Delsarte–Yudin bounds for 120 particles on the sphere S⁷ with the Gaussian core exp(−1.5r²)

N = 120 classical particles lie on the unit sphere in ℝ⁸, and r is the chord between two. The energy E sums exp(−1.5r²) over all 7140 pairs, and E₀ is its minimum.

Bounds are rounded outwards (lower ones down, upper ones up). Gaps come from the printed bounds, and shares of the gap are rounded so that they add up.

With t = x·y = 1 − r²/2, a pair has f(t) = exp(3t − 3). The zonal polynomials of S⁷ are P₁ = t, P₂ = (8t² − 1)/7, P₃ = (10t³ − 3t)/7, P₄ = (40t⁴ − 20t² + 1)/21, P₅ = (56t⁵ − 40t³ + 5t)/21, P₆ = (896t⁶ − 840t⁴ + 180t² − 5)/231, … By the addition theorem, each structure factor S_k = 1 + (1/60) Σ_pairs P_k(t) is a sum of squares. For h = Σ c_k P_k,
E = 7200 c₀ − 60 h(1) + Σ_pairs (f − h) + 60 Σ_(k≥1) c_k S_k,
so E₀ ≥ 7200 c₀ − 60 h(1) if h ≤ f and c₁, c₂, … ≥ 0.

Where should h touch f? The uniform moments are ⟨t^j⟩ = 0, 1/8, 0, 3/80, 0, 1/64, … If S₁ to S_m vanished, a particle's 119 partners would have Σ t^j = 120⟨t^j⟩ − 1 = −1, 14, −1, 7/2, −1, 7/8, … up to j = m. Rule m, the Gauss or Radau quadrature for these sums, puts w partners at each root t of a polynomial. As f's derivatives are nonnegative, its Hermite interpolant there is an h ≤ f. Each has c_k ≥ 0, and proves E₀ ≥ 60 Σ w f. The last column is the rule's own 1 + Σ w P_(m+1)(t), which no real configuration can make negative. All entries are calculated from the unrounded t and w.
m | polynomial | t (w) | f(t) | lower bound | S_(m+1)
1 | 119t + 1 | −0.008 (119) | 0.04855 | 346 | −16
2 | (t + 1)(118t − 13) | −1 (12.71), 0.110 (106.29) | 0.002479, 0.06929 | 443 | −17
3 | 111t² + 7t − 13 | −0.375 (55.5), 0.312 (63.5) | 0.01615, 0.1270 | 537.6 | −3.4
4 | (t + 1)(130t² − 12t − 13) | −1 (2.21), −0.273 (64.94), 0.366 (51.85) | 0.002479, 0.02192, 0.1491 | 549.78 | −2.6
5 | 190t³ + 70t² − 43t − 7 | −0.634 (14.36), −0.143 (62.83), 0.408 (41.81) | 0.007436, 0.03247, 0.1693 | 553.411 | 0.96
At m = 6 the rule needs w = −3.0 at t = −1. Rule 5 has S₇ = 2.8, S₈ = 1.1, S₉ = −0.33, S₁₀ = 1.1, S₁₁ = 1.5.

For an explicit h of degree 5, round the nodes to −0.6, −0.6, −0.1, −0.1, 0.4, 0.4 (doubled where h is tangent). Calculated unrounded and shown to 7 decimals, f's divided differences are
order 0: 0.0082297, 0.0082297, 0.0368832, 0.0368832, 0.1652989, 0.1652989
order 1: 0.0246892, 0.0573068, 0.1106495, 0.2568314, 0.4958967
order 2: 0.0652352, 0.1066853, 0.2923639, 0.4781304
order 3: 0.0829002, 0.1856786, 0.3715331
order 4: 0.1027783, 0.1858546
order 5: 0.0830763
h = 0.0082297 + 0.0246892(t + 0.6) + 0.0652352(t + 0.6)² + 0.0829002(t + 0.6)²(t + 0.1) + 0.1027783(t + 0.6)²(t + 0.1)² + 0.0830763(t + 0.6)²(t + 0.1)²(t − 0.4)
= 0.0497627 + 0.1489047t + 0.2224081t² + 0.2309437t³ + 0.1858546t⁴ + 0.0830763t⁵
= 0.0845333 + 0.2285723 P₁ + 0.2759185 P₂ + 0.2031987 P₃ + 0.0975737 P₄ + 0.0311536 P₅.
Here f − h = (t + 0.6)²(t + 0.1)²(t − 0.4)² f⁽⁶⁾(ξ)/720 ≥ 0, h(1) = 0.9209501 and E₀ ≥ 553.38.

Rule 5 violates S₉ ≥ 0. Linear programs go further, with h ≤ f proved in interval arithmetic.
degree | k > 5 held at S_k ≈ 0 | nearest shells t (w) with w ≥ 0.01, uncertified | lower bound | next S_k ≤ −0.002 (k ≤ 20) | seconds
9 | 9 | −0.378 (12.05), −0.113 (55.6), 0.411 (40.88) | 553.482 | – | 0.07

The best of 220 numerical descents has, numerically, 70 kinds of site, with t from −0.944 to 0.619. Its verified energy gives 553.482 ≤ E₀ ≤ 553.963. Random positions average 606.53, so the correlation energy (the amount that the upper bound saves) is 52.57. Relative to the correlation energy, the gap is 396% at degree 1, 211% at 2, 31% at 3, 8.0% at 4, 1.1% at 5 and 0.91% at 9.

Of the remaining gap of 0.481, Σ (f − h) supplies 50.7% (all shares are uncertified, and from unrounded values). Here the trial's pairs are assigned to the relaxed optimum's nearest shell in t:
r | partners, relaxed | partners, trial | share of gap
1.085 | 40.9 | 43.75 | 37.2%
1.492 | 55.6 | 46.23 | 4.2%
1.660 | 12.1 | 20.9 | 0.4%
1.826 | 10.5 | 8.12 | 8.9%
The S_k supply 49.3%. Forbidding P_k at degree 9 adds the last column to the relative gap. A 0 means zero within the solvers' tolerance.
k | c_k | relaxed S_k | trial S_k | share of gap | loss
1 | 0.228 | 0 | 4.7×10⁻⁸ | under 0.1% | 874%
2 | 0.276 | 0 | 1.6×10⁻⁵ | 0.1% | 363%
3 | 0.203 | 0 | 0.00024 | 0.6% | 178%
4 | 0.0973 | 0 | 0.0037 | 4.5% | 28%
5 | 0.0297 | 0 | 0.039 | 14.6% | 6.0%
6 | 0 | 1.1 | 1.6 | 0% | 0
7 | 0 | 2.6 | 1.9 | 0% | 0
8 | 0 | 1.0 | 0.74 | 0% | 0
9 | 0.00381 | 0 | 0.62 | 29.5% | 0.14%

No slack term can exceed the gap, so a ground state has S₁ ≤ 0.481/(60c₁) ≤ 0.036, or |Σx| ≤ 2.1.